Three proposed lower bounds for 10 electrons (6 up, 4 down) in a 2D trap

In the 2D continuum and in oscillator units, 10 electrons (6 up, 4 down) have H = Σ (pᵢ² + rᵢ²)/2 + Σ 3/rᵢⱼ, with 45 pairs. E is the lowest energy.
Test these claims.
(a) Use 1/r ≥ 3/(2·3.4) − r²/(2·3.4³). Each electron's 9 partners reduce its spring constant by 27/3.4³, and the terms rᵢ·rⱼ average to zero, so E ≥ 22·√(1 − 27/3.4³) + 202.5/3.4.
(b) The oscillator shells give at least 22, and by convexity the classical potential energy is at least 202.5/30^(1/3), so E ≥ 22 + 202.5/30^(1/3).
(c) Use 1/r ≥ 3/(2·3.4) − r²/(2·3.4³). An antisymmetric state of 10 fermions needs 20 quanta, so E ≥ 1 + 29·√(1 − 30/3.4³) + 202.5/3.4.

Final and intermediate bounds are rounded outwards (lower ones down, upper ones up) unless marked otherwise, with their coefficients rounded in the safe direction. The gap comes from the printed bounds.

1. A determinant. Fill the unit oscillator's orbitals, labelled by right and left circular quanta: (0,0) (1,0) (0,1) (2,0) (1,1) (0,2) for spin up; (0,0) (1,0) (0,1) (2,0) for spin down. The pair distribution follows from the form factors ⟨a|e^(ik·r)|b⟩, quoted without e^(−x/2), where x = k²/2. Each mode contributes the Laguerre polynomial Lₙ(y) on the diagonal, and the squared modulus (m!/n!)y^(n−m)[Lₘ^(n−m)(y)]² between m < n quanta, with y = x/2.
The diagonal form factors sum to 10 − 6x + 5x²/8, whose square is 100 − 120x + 97x²/2 − 15x³/2 + 25x⁴/64.
Exchange removes the sum of all squared moduli, 6 + 4x² − x³ + x⁴/4 (spin up) and 4 + 3x²/2 + x⁴/64 (spin down).
Halving the rest, Σ⟨e^(ik·rᵢⱼ)⟩ = (45 − 60x + 43x²/2 − 13x³/4 + x⁴/16)e^(−x). By Fourier transformation, xʲe^(−x) adds to ⟨rˢ⟩ the Gaussian's value times (−s/2)(1 − s/2)…(j − 1 − s/2).
In Σ⟨1/rᵢⱼ⟩ the powers of x count as 1, 1/2, 3/4, 15/8, … times √(π/2), which gives (45 − 30 + 129/8 − 195/32 + 105/256)·√(π/2) ≤ 31.887.
No particle can lose a quantum, so the centre of mass is in its ground state, and the relative motion has the oscillator energy 12 + 9 = 21, half of it kinetic.

2. The upper bound. Stretching only the relative coordinates by t gives ⟨H⟩ ≤ 1 + 21/(2t²) + 21t²/2 + 95.661/t. At t = 1.73, E ≤ 91.23.

3. A bound that holds. 1/r is convex in r², so 1/r ≥ 3/(2d) − r²/(2d³) for any d > 0, which leaves a solvable oscillator. The sum of rᵢⱼ² is the particle number times the sum of squared distances from the centre of mass, so only the relative modes soften, to a frequency Ω. Here Ω² = 1 − 30/d³ and the constant is 202.5/d. Filling shells, the relative modes give at least 21Ω. At and near the optimized d:
d = 3.3: Ω = √(1 − 30/3.3³) ≥ 0.4064 and E ≥ 1 + 21·0.4064 + 202.5/3.3 ≥ 70.89
d = 4.1: Ω = √(1 − 30/4.1³) ≥ 0.7514 and E ≥ 1 + 21·0.7514 + 202.5/4.1 ≥ 66.16

4. The claims.
(a) comes to about 71.87, which the bounds here don't decide. The argument fails. Σ rᵢ·rⱼ over pairs can be as low as −Σ rᵢ²/2, which replaces 9 by 10 for the relative modes.
(b) comes to about 87.17, which the bounds here don't decide. The argument fails. Both numbers use the whole trap.
(c) comes to about 74.67, which the bounds here don't decide. The argument fails. The spatial function is antisymmetric only within the 6 up and the 4 down, which needs twelve quanta.

Result: 70.89 ≤ E ≤ 91.23. The gap is 29.4% of the trial energy's rise above the free level, 91.23 − 22 = 69.23.